A one-dimensional cluster A₃B with contact forces

The real line holds three bosons A of mass 2 and one particle B of mass 1. H = Σpᵢ²/2mᵢ + Σgᵢⱼδ(xᵢ − xⱼ) over six pairs (ħ = 1), where g(AA) = −1 and g(AB) = −1. Is A₃B stable, and where is the bottom E of its spectrum?

Decimal bounds, including those on the margin of stability, are rounded outwards (lower ones down, upper ones up). Percentages come from the printed bounds.

A pair of reduced mass μ has the cusp exp(−κ|x|), with κ = −μg: κ(AA) = 1 × 1 = 1 and κ(AB) = 1 × 2/3 = 2/3. So A₂ is bound at −½ × 1 × 1 = −1/2 and AB is bound at −½ × 2/3 × 1 = −1/3.

Hall–Post: the internal kinetic energy is the sum of the pairs' relative ones with weights (mᵢ + mⱼ)/7, and each weight divides that pair's energy. That gives E ≥ −3 × (1/2)/(4/7) − 3 × (1/3)/(3/7) = −119/24 ≥ −4.9584.

Barta: E is at least the least Hψ/ψ of any positive ψ. The product ψ of the six cusps cancels every δ, and decays in each gap at the rate a = Σκ of the pairs spanning it. With vᵢ = −∂ᵢ ln ψ/mᵢ, the two orderings up to reflection have
ordering | a | v | Hψ/ψ = −Σ½mv² | probability
AAAB | 8/3, 10/3, 2 | −4/3, −1/3, 2/3, 2 | −16/9 − 1/9 − 4/9 − 2 = −13/3 | 4/7
AABA | 8/3, 10/3, 8/3 | −4/3, −1/3, 2/3, 4/3 | −16/9 − 1/9 − 2/9 − 16/9 = −35/9 | 3/7
The least value, in AAAB, proves E ≥ −13/3 ≥ −4.3334. The probabilities go as 1/Πa, and averaging gives E ≤ −29/7 ≤ −4.1428.

The v need not be a gradient. Squaring ∂ᵢ + mᵢvᵢ proves E ≥ −max Σ½mv² whenever the separation speeds of two neighbours, before and after their exchange, add up to at least −2g: 2 for AA and 2 for AB. The optimum rounds to this, with v reversed and negated in mirror images.
ordering | v | Σ½mv²
AAAB | −1.32, −0.32, 0.68, 1.92 | 4.1504
AABA | −1.36, −0.36, 0.64, 1.4 | 4.144
In AAAB, for instance, AA has 2 × 1 = 2 and AB has 1.24 + 0.76 = 2 with AABA. Hence E ≥ −4.1504.

For an upper bound, let the rate in a gap depend freely on the two groups that it separates: a = 2.7 for A–A₂B, 1.9 for B–A₃ and 3.3 for A₂–AB.
ordering | probability | v | Σ½mv² | contacts Σga
AAAB | 0.5870 | −1.35, −0.3, 0.7, 1.9 | 4.208 | −2.7 − 3.3 − 1.9 = −7.9
AABA | 0.4130 | −1.35, −0.3, 0.6, 1.35 | 3.915 | −2.7 − 3.3 − 2.7 = −8.7
The unrounded entries give E ≤ −4.1437, and sums of 3, 8 and 24 such functions, with identical particles told apart and then symmetrized, give −4.1454, −4.1458 and −4.1460 (0.66 s).

Against E ≤ −4.1460, relative gaps are 20% for Hall–Post, 4.5% for Barta and 0.043% for the unrounded v, whose bound is −4.1478 (8 ms). Uncertified, the optimum's multipliers (and the trial state) give probability 0.594 (0.586) to AAAB and 0.406 (0.414) to AABA, while ⟨δ⟩ is 1.54 (1.54) for AA and 1.23 (1.22) for AB.

The same bound on the fragments gives thresholds of −2 for B + A₃, at least −1.5496 for A + A₂B and −5/6 for A₂ + AB. So A₃B is stable, by at least 2.1460 and at most 2.1478, against B + A₃.